Bounds from concavity in the extended Hubbard model on the kagome lattice at n = 1

Spin-½ electrons move on an infinite two-dimensional lattice with sites A, B and C in each cell. Each cell's bonds, with the far end's cell offset in brackets, are A–B, A–C, B–C, B–A(1,0), C–A(0,1), B–C(1,−1). Each site has four bonds.

  H = Σ_bonds [−t T_ij + V q_i q_j] + Σ_sites (U/2) q_i²,

with T_ij = Σ_σ (c†_iσ c_jσ + h.c.) and q_i = n_i − 1. Here t = 1, V = 1.5 and U = 2. There is n = 1 electron per site, and e is the ground-state energy per site. What do energy bounds at other values of U prove about w = ⟨∂H/∂U⟩ per site, in any ground state at U = 2?

Bounds on e and w are rounded outwards (lower ones down, upper ones up). Gaps come from the printed numbers.

Here w = 0.5⟨q_i²⟩, averaged over equivalent terms. The ground state at U = 2 is a trial state at any other U, so e(U) ≤ e(2) + (U − 2)w. A lower bound at a larger U therefore limits w from below, and one at a smaller U from above.

Lower bounds come from Anderson's argument. In a symmetry-averaged state equivalent terms have equal means, so one cell of H − μ Σ q_i has the same mean as any cluster operator h with the same total coefficient for each type of term. That mean is at least the lowest level of h over all particle numbers. All sites are equivalent. The coefficients are optimized on the sites A00 B00 C00 A01, and then on A01 B01 C01 A02 C10 A11 B11 C11, in 11 s a point. Sites are named by position, so B10 is site B of cell (1,0). Upper bounds are from mean-field states or strips in matrix-product states of bond dimension up to 64. The gap between the two is given relative to the energy that the upper bound gains over uncorrelated sites, filled at random so as to minimize just the on-site terms. These have energy 0.

At U = 2, with sites numbered from 1 as listed, the coefficients on four sites, at μ = 1.27, round to
  h = −1.48 T_12 − 3.65(T_13 + T_23)/2 − 0.87 T_34 + 1.24(q_1² + q_2²)/2 + 1.82 q_3² − 0.06 q_4² + 1.88 q_1 q_2 + 6.76(q_1 q_3 + q_2 q_3)/2 + 0.36 q_3 q_4 − 2.81(q_1 + q_2)/2 − 1.3 q_3 + 0.3 q_4.
With 0, 1, 2, … electrons the lowest levels are about 15.81, 3.58, −5.49, −6.346, −6.353, −6.355, −6.14, −0.68, 8.19. The proved minimum gives e ≥ −6.3551/3 ≥ −2.119. A separate certificate, not shown, has less rounded coefficients, and its own minimum over all particle numbers gives −2.117.

At U = 4, the coefficients on four sites, at μ = 1.19, round to
  h = −1.43 T_12 − 3.74(T_13 + T_23)/2 − 0.83 T_34 + 1.98(q_1² + q_2²)/2 + 3.74 q_3² + 0.28 q_4² + 1.36 q_1 q_2 + 6.41(q_1 q_3 + q_2 q_3)/2 + 1.23 q_3 q_4 − 2.6(q_1 + q_2)/2 − 1.25 q_3 + 0.28 q_4.
The levels are about 18.57, 4.65, −4.04, −4.957, −4.969, −4.970, −4.54, 0.38, 11.43. The proved minimum gives e ≥ −4.9705/3 ≥ −1.657. A separate certificate with less rounded coefficients gives −1.656.

The table's other lower bounds, including all those on 8 sites, come from separate certificates that are not shown. Unless stated otherwise, what follows uses the better lower bound in each row.
U | lower bound, 4 sites | lower bound, 8 sites | upper bound | gap
0 | −2.671 | −2.445 | – | –
0.5 | −2.524 | −2.297 | – | –
1 | −2.383 | −2.155 | −1.758 | 23%
1.5 | −2.248 | −2.019 | – | –
2 | −2.117 | −1.887 | −1.508 | 25%
3 | −1.874 | −1.643 | – | –
4 | −1.656 | −1.425 | −1.008 | 41%
6 | −1.281 | −1.052 | – | –
8 | −0.990 | −0.768 | – | –

The chords from U = 2 are:
  to 0: w ≤ (−1.508 + 2.445)/2 ≤ 0.469
  to 0.5: w ≤ (−1.508 + 2.297)/1.5 ≤ 0.526
  to 1: w ≤ (−1.508 + 2.155) ≤ 0.647
  to 1.5: w ≤ (−1.508 + 2.019)/0.5 ≤ 1.022
  to 3: w ≥ (−1.643 + 1.508) ≥ −0.135
  to 4: w ≥ (−1.425 + 1.508)/2 ≥ 0.041
  to 6: w ≥ (−1.052 + 1.508)/4 ≥ 0.114
  to 8: w ≥ (−0.768 + 1.508)/6 ≥ 0.123
So 0.123 ≤ w ≤ 0.469, from U = 8 and 0. The trial state has 0.250 (uncertified). With four sites the range is 0.086 to 0.582. The short chord to 3 is not the best, and over so small a step the gap 0.379 amounts to 0.38 in w.

At U = 1 the best chords go to 8 and 0: w ≥ (−0.768 + 1.758)/7 ≥ 0.141 and w ≤ (−1.758 + 2.445) ≤ 0.687, against 0.250 in the trial state.
At U = 4 the best chords go to 8 and 0: w ≥ (−0.768 + 1.008)/4 ≥ 0.060 and w ≤ (−1.008 + 2.445)/4 ≤ 0.360, against 0.250 in the trial state.
These two ranges overlap, so they do not prove that w changes at all. Concavity also fills in the table: e(2.5) is at least the average of −1.887 and −1.643, so at least −1.765, and at most −1.508 + 0.5 × (0.469) ≤ −1.273.